A moment hierarchy for spins 1/2 on a deltoidal hexecontahedron

All 62 sites have spin s = 1/2. H = Σ J Sᵢ·Sⱼ over 120 bonds:
J = 1 on the path 1–2–…–61, 1–24, 1–40, 2–23, 2–41, 3–20, 4–19, 4–41, 5–42, 6–19, 6–43, 7–16, 8–15, 8–43, 9–44, 10–15, 10–57, 11–58, 12–15, 12–61, 13–30, 14–17, 14–29, 16–19, 18–21, 18–29, 20–23, 22–27, 22–29, 23–26, 24–39, 25–36, 26–35, 28–31, 28–35, 30–61, 32–35, 32–61, 33–60, 34–37, 34–62, 36–39, 38–51, 38–62, 39–50, 40–49, 41–48, 42–47, 43–46, 44–57, 45–54, 46–53, 48–53, 50–53, 52–55, 52–62, 54–57, 56–59, 56–62, 58–61, 60–62
It has 4.6×10¹⁸ states and 120 site symmetries. Enclose its ground-state energy E₀.

Bounds are rounded outwards (lower ones down, upper ones up). Gaps and percentages come from the printed bounds.

Luttinger–Tisza. As a matrix, J + diag(μ) ⪰ 0 for μ = 3 on {1,3,5,7,9,11,13,17,21,25,27,31,33,37,45,47,49,51,55,59}, 4 on {2,4,6,8,10,12,14,16,18,20,22,24,26,28,30,32,34,36,38,40,42,44,46,48,50,52,54,56,58,60} and 5 on {15,19,23,29,35,39,41,43,53,57,61,62}. Then H + ½Σ μSᵢ² is a sum of squares, and E₀ ≥ −½Σ μ s(s+1) = −½(20×3×0.75 + 30×4×0.75 + 12×5×0.75) ≥ −90.000. With s² instead, unentangled states have ⟨H⟩ ≥ −30.000.

Or split H into solvable pieces and their symmetry images, and add up the minima. S(A) sums the spins on the sites A:
  S₂·S(1,3,23,41) ≥ −(1/2)×(2 + 1) = −1.5 [30 images]
So E₀ ≥ −30×1.5 = −45. Luttinger–Tisza's optimum would make S₂·S(1,3,23,41) ≈ −3.0, below its minimum.

Matrix-product states of spin 1 keeping 10, 30, 100 and 300 multiplets (210 s) certify E₀ ≤ −37.795, −39.271, −40.156 and −40.508. From below, minimize ⟨H⟩ over moments that obey ⟨O†O⟩ ≥ 0 for O in a growing span of operators, and two commutator conditions that any ground state meets. Quadratics are Sᵢ·Sⱼ, Sᵢ×Sⱼ and the symmetric traceless tensors SᵢᵃSⱼᵇ. Gaps are relative to the best trial energy, −40.508:
  the identity and the 62 spins, which is Luttinger–Tisza with the best μ (32 moments, <0.1 s): E₀ ≥ −90.000, gap 122%
  + quadratics on the 120 bonds (247 moments, 0.3 s): E₀ ≥ −42.665, gap 5.3%
  + quadratics on 360 pairs within distance 2 (1664 moments, 6 s): E₀ ≥ −42.057, gap 3.8%
  + ⟨[H, Sᵢ·Sⱼ×Sₖ]⟩ = 0 on connected sites (1664 moments, 7 s): no gain at this precision
  + ⟨[O†, [H, O]]⟩ ≥ 0 on bonds (1664 moments, 10 s): no gain at this precision
So −0.6784 ≤ E₀/62 ≤ −0.6533. Entanglement gains at least −30 + 40.508 = 10.508, and the enclosure's width, 1.549, is 15% of that.

The quadratics gain 47.943 in reaching −42.057. That bound barely changes without Sᵢ·Sⱼ, falls to −43.394 (3% of the gain lost) without Sᵢ×Sⱼ and barely changes without the tensors.

Uncertified mean ⟨Sᵢ·Sⱼ⟩ in the last relaxation (trial state in brackets), for 660 of the 1891 pairs:
  distance 1: −0.382 (−0.365) on 60 pairs like 1–2, −0.319 (−0.310) on 60 pairs like 2–23
  distance 2: 0.188 (0.193) on 30 pairs like 1–3, 0.207 (0.209) on 60 pairs like 1–23, 0.201 (0.205) on 60 pairs like 2–4, 0.161 (0.172) on 60 pairs like 2–22, 0.173 (0.180) on 30 pairs like 15–19
  distance 3: −0.171 (−0.177) on 120 pairs like 1–4
  distance 4: 0.156 (0.157) on 60 pairs like 1–5
  distance 5: −0.148 (−0.148) on 120 pairs like 1–6
The pieces' gap of 11% arises as the trial state's unrounded correlations give S₂·S(1,3,23,41) ≈ −1.35 against −1.5.

With ⟨H⟩ at most the trial energy, quadratics and commutators certify that in any ground state ⟨Sᵢ·Sⱼ⟩, averaged over the 60 pairs like 2–23, is in [−0.337, −0.278], below the unentangled limit −0.25. Likewise S(S+1) ≤ 43.8, so the total spin is at most 6. As no loop is frustrated, Lieb–Mattis does better, and gives exactly 1.